A moment bootstrap for the spinless t–V model on the stacked kagome lattice at n = 1/3

Spinless fermions move on an infinite three-dimensional lattice with sites A, B and C in each cell. Each cell's bonds, with the far end's cell offset in brackets, are of two types:
  α: A–B, A–C, B–C, B–A(1,0,0), C–A(0,1,0), B–C(1,−1,0), with t = 1, V = 2
  β (between layers): A–A(0,0,1), B–B(0,0,1), C–C(0,0,1), with t = 0.25, V = 0.5
Each site has six bonds.

  H = Σ_bonds [−t T_ij + V n_i n_j],

with T_ij = c†_i c_j + h.c. and n_i = c†_i c_i. There are n = 1/3 fermions per site, or 1 per cell, and e is the ground-state energy per site. Which families of operators raise the lower bound on e most?

Bounds on e are rounded outwards (lower ones down, upper ones up), and a tiny safety margin can shift even round values. Gaps and percentages come from the rounded bounds.

For any operators O_a, the matrix ⟨O_a† O_b⟩ is positive semidefinite. The expectation values (moments) of a ground state averaged over the symmetries of H obey this. So the least energy of all symmetric moments that do, and that have the given density, is a lower bound, which a sum of squares certifies. Sites are named by position, so B100 is site B of cell (1,0,0). The equation of motion
  [c(A111), H] = −[c(B011) + c(C101) + c(B111) + c(C111)] − 0.25 [c(A110) + c(A112)] + 2 [n(B011) + n(C101) + n(B111) + n(C111)] c(A111) + 0.5 [n(A110) + n(A112)] c(A111)
suggests which O to try.

Positive density matrices on single bonds, kept throughout, give e ≥ −1.5001. At that optimum the amplitudes g = ⟨c†_i c_j⟩ around a site have Σg² = 6 × 0.3333² ≈ 0.667, above Pauli's limit ⟨n⟩(1 − ⟨n⟩) = 0.333 × 0.667 ≈ 0.222. Operators are taken from windows: those of radius 0 to 3, counted in bonds, around the site A000 hold 1, 7, 25 and 65 sites. Taking as O every c_i and c†_i in the largest window gives −0.8742. With windows of radius 0, 1, 2 and 3 this bound is −1.5001, −0.9575, −0.8907 and −0.8742.

Upper bounds come from trial states. Uncorrelated sites, filled at random, have energy 0.5. A Hartree–Fock state with about equal densities on all sites gives e ≤ −0.5420. Separate rods holding 16/27 of the bonds, in matrix-product states of bond dimension 50, give e ≤ −0.5203. A gap is the distance from a lower bound to −0.5420, relative to the energy 0.5 + 0.5420 = 1.0420 gained over the uncorrelated sites.

Each round now tries every remaining family and keeps the best. One-site operators fill the window of radius 3, and the others that of radius 2, which has 42 bonds. Here a pair i, j is a bond; a triple i, j, k is any three connected sites; l is two bonds from i; ñ_i = n_i − ½. Adjoints are included. The 6-site ρ is the density matrix of the sites A000 B000 C000 A001 B001 C001. A ground state also has ⟨[H, O]⟩ = 0, which is tried for number-conserving O of low degree whose equation needs no new moments. Trials above a size limit were skipped. Each entry is the rise of the rounded lower bound, in percent of the distance 0.3322 from −0.8742 to the upper bound, and 0 stands for anything under 0.05.
family | new moments at first | round 1 | round 2 | round 3
{n_i, c†_i c_j} | 275 | 52.0 | 3.9 | kept
c_i c_j | 64 | 0 | 0 | 0
ñ_i c_j | 386 | 67.8 | kept | kept
c_i c_j c_k | 580 | 0 | 0 | 0
c_i c_l | 260 | 0 | 0 | 0
ñ_i c_l | 1274 | 0 | not tried | not tried
6-site ρ | 61 | 2.1 | 0.5 | 0.3
⟨[H, O]⟩ = 0 | 0 | no equations | 0 | 0
Most of what {n_i, c†_i c_j} offered in round 1 is also supplied by ñ_i c_j. Most of what 6-site ρ offered in round 1 is also supplied by ñ_i c_j.

In the ladder each row adds to those above it. The last columns are some uncertified means at one optimum. Sums and limits use their unrounded values.
added | moments | largest matrix | seconds for this solve alone | lower bound | gap | T_ij on α | n_i n_j on α | T_ij on β | n_i n_j on β | Σg² | Pauli's limit
bonds only | 5 | 2 | <0.1 | −1.5001 | 92% | 0.667 | 0.000 | 0.667 | 0.000 | 0.667 | 0.222
c_i | 63 | 65 | 0.1 | −0.8742 | 32% | 0.431 | 0.000 | 0.049 | 0.000 | 0.187 | 0.222
ñ_i c_j | 449 | 149 | 1 | −0.6489 | 10% | 0.401 | 0.034 | 0.043 | 0.054 | 0.162 | 0.222
{n_i, c†_i c_j} | 710 | 150 | 3 | −0.6361 | 9.0% | 0.405 | 0.037 | 0.049 | 0.072 | 0.165 | 0.222
6-site ρ | 748 | 150 | 3 | −0.6352 | 8.9% | 0.405 | 0.037 | 0.049 | 0.075 | 0.165 | 0.222

From the bound −0.6352 after round 3, leaving out c_i costs 0.0883; ñ_i c_j costs 0.0624; {n_i, c†_i c_j} costs 0.0122; 6-site ρ costs 0.0009.

The gap 0.0932 of the best bound splits among the terms of H by the difference of their uncertified means:
term | coefficient per site | mean in the bound | in the best trial state | part of the gap
T_ij on α bonds | −2 | 0.4051 | 0.4284 | −0.047
n_i n_j on α bonds | 4 | 0.0375 | 0.0652 | 0.111
T_ij on β bonds | −0.25 | 0.0494 | 0.0067 | 0.011
n_i n_j on β bonds | 0.5 | 0.0751 | 0.1111 | 0.018

Result: −0.6352 ≤ e ≤ −0.5420, a gap of 8.9%.